Density-matrix bounds for protonated hydrogen cyanide (HCNH⁺) as C–N–H2 bends, (8e, 8o)

The model geometry is linear, with these bond lengths in Å: C–N 1.14; C–H1 1.10; N–H2 1.02. From there the angle C–N–H2 is set to θ = 90°, 105°, 120°, 135°, 150°, 165° and 180°, the two arms turning rigidly. At each point H is the Coulomb Hamiltonian of 8 electrons in the 8 natural orbitals of a ¹A′ CASSCF/cc-pVDZ solution, with 3 inner orbitals (3 a′) kept full. This finite model is defined by its integrals in double precision, and its lower bounds say nothing about the continuum.

Orbitals at 165° (Cs labels; main atomic weights):
1 (a′): σ(C–N); N 2s 49%, C 2p 27%
2 (a′): σ(N–H2); N 2p 59%, H2 1s 25%
3 (a″): π(C–N); N 2p 61%, C 2p 38%
4 (a′): in-plane π(C–N); N 2p 61%, C 2p 37%
5 (a′): in-plane π*(C–N); C 2p 59%, N 2p 35%
6 (a″): π*(C–N); C 2p 59%, N 2p 37%
7 (a′): σ*(C–N, N–H2); N 2s 36%, H2 1s 36%
8 (a′): σ*(C–N, N–H2); N 2p 32%, H2 1s 28%, C 2s 23%

E(θ) is H's lowest singlet eigenvalue, in millihartree (mEh) from −93.162 hartree. The correlation energy will mean its depth below the restricted Hartree–Fock solution of H that is reached from Φ, the closed-shell determinant of these orbitals with most weight in that state. How do the lower bounds hold up along this path, and do MP2 or coupled cluster fall below them?

Energy bounds are rounded outwards (lower ones down, upper ones up), and MP2, CCSD and CCSD(T) energies towards E. The bounds' gaps, and the percentages that follow, come from the printed numbers.

⟨H⟩ is linear in the one- and two-electron density matrices (the moments), so its minimum under conditions that every state obeys is a lower bound, here certified in interval arithmetic. The minimizing moments are called the optimum. With annihilators a, occupations n = a†a and their total N, ⟨B†B⟩ ≥ 0 for any linear combination B of monomials aa (D), a†a† (Q) or a†a (G). For aaa (T1) or a†aa (T2), the three-electron terms cancel in ⟨B†B + BB†⟩ ≥ 0. The moments are spin-invariant, and obey the sum rules ⟨X(N − 8)⟩ = ⟨XS_z⟩ = 0 for X = 1 or a†a.

Full CI gives the trial state Ψ (¹A′), which is numerically exact, so the gaps below are the lower bounds' own slack.
θ | natural occupations | weight of Φ | correlation energy | E ≤
90° | 1.99 1.98 1.95 1.94 0.06 0.05 0.02 0.01 | 0.93 | 141 | −81.409
105° | 1.99 1.98 1.95 1.94 0.06 0.06 0.02 0.01 | 0.93 | 146 | −103.141
120° | 1.99 1.98 1.94 1.94 0.06 0.06 0.02 0.02 | 0.93 | 149 | −121.448
135° | 1.99 1.98 1.94 1.94 0.06 0.06 0.02 0.02 | 0.93 | 151 | −135.505
150° | 1.99 1.98 1.94 1.94 0.06 0.06 0.02 0.02 | 0.93 | 151 | −145.316
165° | 1.98 1.98 1.94 1.94 0.06 0.06 0.02 0.02 | 0.93 | 151 | −151.123
180° | 1.98 1.98 1.94 1.94 0.06 0.06 0.02 0.02 | 0.93 | 151 | −153.052

Lower bounds, with each gap as a share of the correlation energy:
θ | DQ | DQG | DQG+T1 | DQG+T1+T2
90° | −935 (605%) | −101.12 (14%) | −88.16 (4.8%) | −82.197 (0.56%)
105° | −951 (581%) | −121.78 (13%) | −109.69 (4.5%) | −104.004 (0.59%)
120° | −957 (561%) | −139.10 (12%) | −127.70 (4.2%) | −122.354 (0.61%)
135° | −960 (546%) | −152.31 (11%) | −141.50 (4.0%) | −136.423 (0.61%)
150° | −963 (542%) | −161.47 (11%) | −151.10 (3.8%) | −146.229 (0.60%)
165° | −965 (539%) | −166.91 (10%) | −156.76 (3.7%) | −152.027 (0.60%)
180° | −965 (538%) | −168.73 (10%) | −158.62 (3.7%) | −153.952 (0.60%)
mean seconds | 0.2 | 0.3 | 0.6 | 4.8

Next is the DQG optimum, uncertified. An eigenvalue is the least value of a condition's mean square over B with coefficients of norm 1 (– if above −10⁻⁵).
θ | DQG gap | largest difference from Ψ's occupations | T1 eigenvalue | T2 eigenvalue | gap closed by T1
90° | 19.711 | 0.011 | −0.0095 | −0.013 | 66%
105° | 18.639 | 0.011 | −0.0088 | −0.012 | 65%
120° | 17.652 | 0.011 | −0.0081 | −0.011 | 65%
135° | 16.805 | 0.011 | −0.0072 | −0.010 | 64%
150° | 16.154 | 0.0094 | −0.0067 | −0.0096 | 64%
165° | 15.787 | 0.0082 | −0.0064 | −0.0092 | 64%
180° | 15.678 | 0.0077 | −0.0063 | −0.0091 | 64%

At 90°, where the DQG gap is largest in mEh, Ψ has the leading weights |22220000⟩ 0.933, |22202000⟩ 0.014, |22111100⟩ 0.014 (digits are occupations of that point's natural orbitals, in order). The DQG optimum violates T1, for example on orbitals 2 [σ(C–N, N–H2)], 3 [in-plane π(C–N)], 6 [in-plane π*(C–N)] and 7 [σ*(C–N, N–H2)]. Take B₁ = a₇↓a₃↑a₂↑ and B₂ = a₆↑a₃↓a₃↑ (braces are anticommutators).
rounded mean of | Ψ | DQG
{B₁†, B₁} = n₂↑n₃↑n₇↓ + (1−n₂↑)(1−n₃↑)(1−n₇↓) = 1 − n₂↑ − n₃↑ − n₇↓ + n₂↑n₃↑ + n₂↑n₇↓ + n₃↑n₇↓ | 0.0060 | 0.0055
{B₂†, B₂} = n₃↑n₃↓n₆↑ + (1−n₃↑)(1−n₃↓)(1−n₆↑) | 0.0024 | 0.0010
{B₁†, B₂} = −[n₃↑ + (1−n₃↑)]a†₂↑a†₇↓a₆↑a₃↓ = −a†₂↑a†₇↓a₆↑a₃↓ | −0.0014 | −0.0043
In the last column the cross term's size exceeds the Cauchy–Schwarz limit √(0.0055×0.0010) = 0.0023. For B = B₁ + B₂, ⟨B†B + BB†⟩ = 0.0055 + 0.0010 − 2×0.0043 = −0.0021, against 0.0056 in Ψ. Alone, this 2×2 block gives E ≥ −101.04, closing 0.4% of the gap.

That optimum also violates T2, for example on orbitals 3 [in-plane π(C–N)], 4 [π(C–N)] and 6 [in-plane π*(C–N)]. Take B₁ = a†₄↓a₆↓a₃↑ and B₂ = a†₄↑a₆↑a₃↑.
rounded mean of | Ψ | DQG
{B₁†, B₁} = n₃↑(1−n₄↓)n₆↓ + (1−n₃↑)n₄↓(1−n₆↓) = n₄↓ − n₃↑n₄↓ + n₃↑n₆↓ − n₄↓n₆↓ | 0.0087 | 0.0044
{B₂†, B₂} = n₃↑(1−n₄↑)n₆↑ + (1−n₃↑)n₄↑(1−n₆↑) | 0.0039 | 0.0019
{B₁†, B₂} = −[n₃↑ + (1−n₃↑)]a†₄↑a†₆↓a₆↑a₄↓ = −a†₄↑a†₆↓a₆↑a₄↓ | −0.0022 | −0.0048
In the last column the cross term's size exceeds the Cauchy–Schwarz limit √(0.0044×0.0019) = 0.0029. For B = B₁ + B₂, ⟨B†B + BB†⟩ = 0.0044 + 0.0019 − 2×0.0048 = −0.0033, against 0.0082 in Ψ. Alone, this 2×2 block gives E ≥ −101.09, closing 0.2% of the gap.

At 165°, Ψ has the leading weights |22220000⟩ 0.927, |22111100⟩ 0.017, |22202000⟩ 0.014. The DQG optimum violates T2, for example on orbitals 2 [σ(N–H2)], 3 [π(C–N)], 6 [π*(C–N)] and 8 [σ*(C–N, N–H2)]. Take B₁ = a†₈↓a₆↓a₂↑ and B₂ = a†₂↓a₃↓a₂↑.
rounded mean of | Ψ | DQG
{B₁†, B₁} = n₂↑n₆↓(1−n₈↓) + (1−n₂↑)(1−n₆↓)n₈↓ = n₈↓ + n₂↑n₆↓ − n₂↑n₈↓ − n₆↓n₈↓ | 0.0293 | 0.0331
{B₂†, B₂} = n₂↑(1−n₂↓)n₃↓ + (1−n₂↑)n₂↓(1−n₃↓) | 0.0052 | 0.0018
{B₁†, B₂} = [n₂↑ + (1−n₂↑)]a†₂↓a†₆↓a₈↓a₃↓ = a†₂↓a†₆↓a₈↓a₃↓ | 0.0093 | 0.0112
In the last column the cross term's size exceeds the Cauchy–Schwarz limit √(0.0331×0.0018) = 0.0077. For B = B₁ − 3B₂, ⟨B†B + BB†⟩ = 0.0331 + 9×0.0018 − 6×0.0112 = −0.0179, against 0.0203 in Ψ. Alone, this 2×2 block gives E ≥ −166.80, closing 0.7% of the gap.

That optimum also violates T1, for example on orbitals 1 [σ(C–N)], 2 [σ(N–H2)], 3 [π(C–N)], 6 [π*(C–N)] and 7 [σ*(C–N, N–H2)]. Take B₁ = a₆↑a₂↓a₁↑ and B₂ = a₇↑a₃↑a₂↓.
rounded mean of | Ψ | DQG
{B₁†, B₁} = n₁↑n₂↓n₆↑ + (1−n₁↑)(1−n₂↓)(1−n₆↑) = 1 − n₁↑ − n₂↓ − n₆↑ + n₁↑n₂↓ + n₁↑n₆↑ + n₂↓n₆↑ | 0.0266 | 0.0290
{B₂†, B₂} = n₂↓n₃↑n₇↑ + (1−n₂↓)(1−n₃↑)(1−n₇↑) | 0.0062 | 0.0024
{B₁†, B₂} = −[n₂↓ + (1−n₂↓)]a†₁↑a†₆↑a₇↑a₃↑ = −a†₁↑a†₆↑a₇↑a₃↑ | −0.0098 | −0.0111
In the last column the cross term's size exceeds the Cauchy–Schwarz limit √(0.0290×0.0024) = 0.0083. For B = B₁ + 2B₂, ⟨B†B + BB†⟩ = 0.0290 + 4×0.0024 − 4×0.0111 = −0.0058, against 0.0122 in Ψ. Alone, this 2×2 block gives E ≥ −166.87, closing 0.3% of the gap.

At 180°, Ψ has the leading weights |22220000⟩ 0.928, |22111100⟩ 0.017, |22022000⟩ 0.013. The DQG optimum violates T1, for example on orbitals 2 [σ(N–H2)] and 7, 8 [σ*(C–N, N–H2)]. Take B₁ = a₇↓a₇↑a₂↑ and B₂ = a₈↓a₈↑a₂↑.
rounded mean of | Ψ | DQG
{B₁†, B₁} = n₂↑n₇↑n₇↓ + (1−n₂↑)(1−n₇↑)(1−n₇↓) = 1 − n₂↑ − n₇↑ − n₇↓ + n₂↑n₇↑ + n₂↑n₇↓ + n₇↑n₇↓ | 0.0062 | 0.0015
{B₂†, B₂} = n₂↑n₈↑n₈↓ + (1−n₂↑)(1−n₈↑)(1−n₈↓) | 0.0034 | 0.0014
{B₁†, B₂} = [n₂↑ + (1−n₂↑)]a†₇↑a†₇↓a₈↓a₈↑ = a†₇↑a†₇↓a₈↓a₈↑ | 0.0024 | 0.0036
In the last column the cross term's size exceeds the Cauchy–Schwarz limit √(0.0015×0.0014) = 0.0014. For B = B₁ − B₂, ⟨B†B + BB†⟩ = 0.0015 + 0.0014 − 2×0.0036 = −0.0043, against 0.0048 in Ψ. Alone, this 2×2 block, the better of two tried, gives E ≥ −168.54, closing 1.2% of the gap.

MP2, CCSD (iterated from the CISD amplitudes) and CCSD(T) are floating-point values for the same H, on the restricted Hartree–Fock solution that Φ relaxes to.
θ | HOMO–LUMO gap (hartree) | MP2 | CCSD | CCSD(T)
90° | 0.86 | −73.2 | −79.2 | −80.29
105° | 0.83 | −94.7 | −100.8 | −101.89
120° | 0.82 | −113.4 | −119.1 | −120.09
135° | 0.83 | −127.9 | −133.4 | −134.08
150° | 0.86 | −138.0 | −143.35 | −143.88
165° | 0.89 | −143.8 | −149.27 | −149.69
180° | 0.90 | −145.8 | −151.24 | −151.63
All the values shown lie above the upper bounds, and so above E.

One point's lower bound and another's upper bound enclose E(90°) − E(180°), which the trial energies put at 71.643.
conditions | at least | at most | width over that
DQG | −101.12 − (−153.052) = 51.932 | −81.409 − (−168.73) = 87.321 | 49%
DQG+T1 | −88.16 − (−153.052) = 64.892 | −81.409 − (−158.62) = 77.211 | 17%
DQG+T1+T2 | −82.197 − (−153.052) = 70.855 | −81.409 − (−153.952) = 72.543 | 2.4%
DQG+T1+T2 proves that 180° is the lowest of these points in this orbital space, whereas DQG+T1 cannot rule out 165°.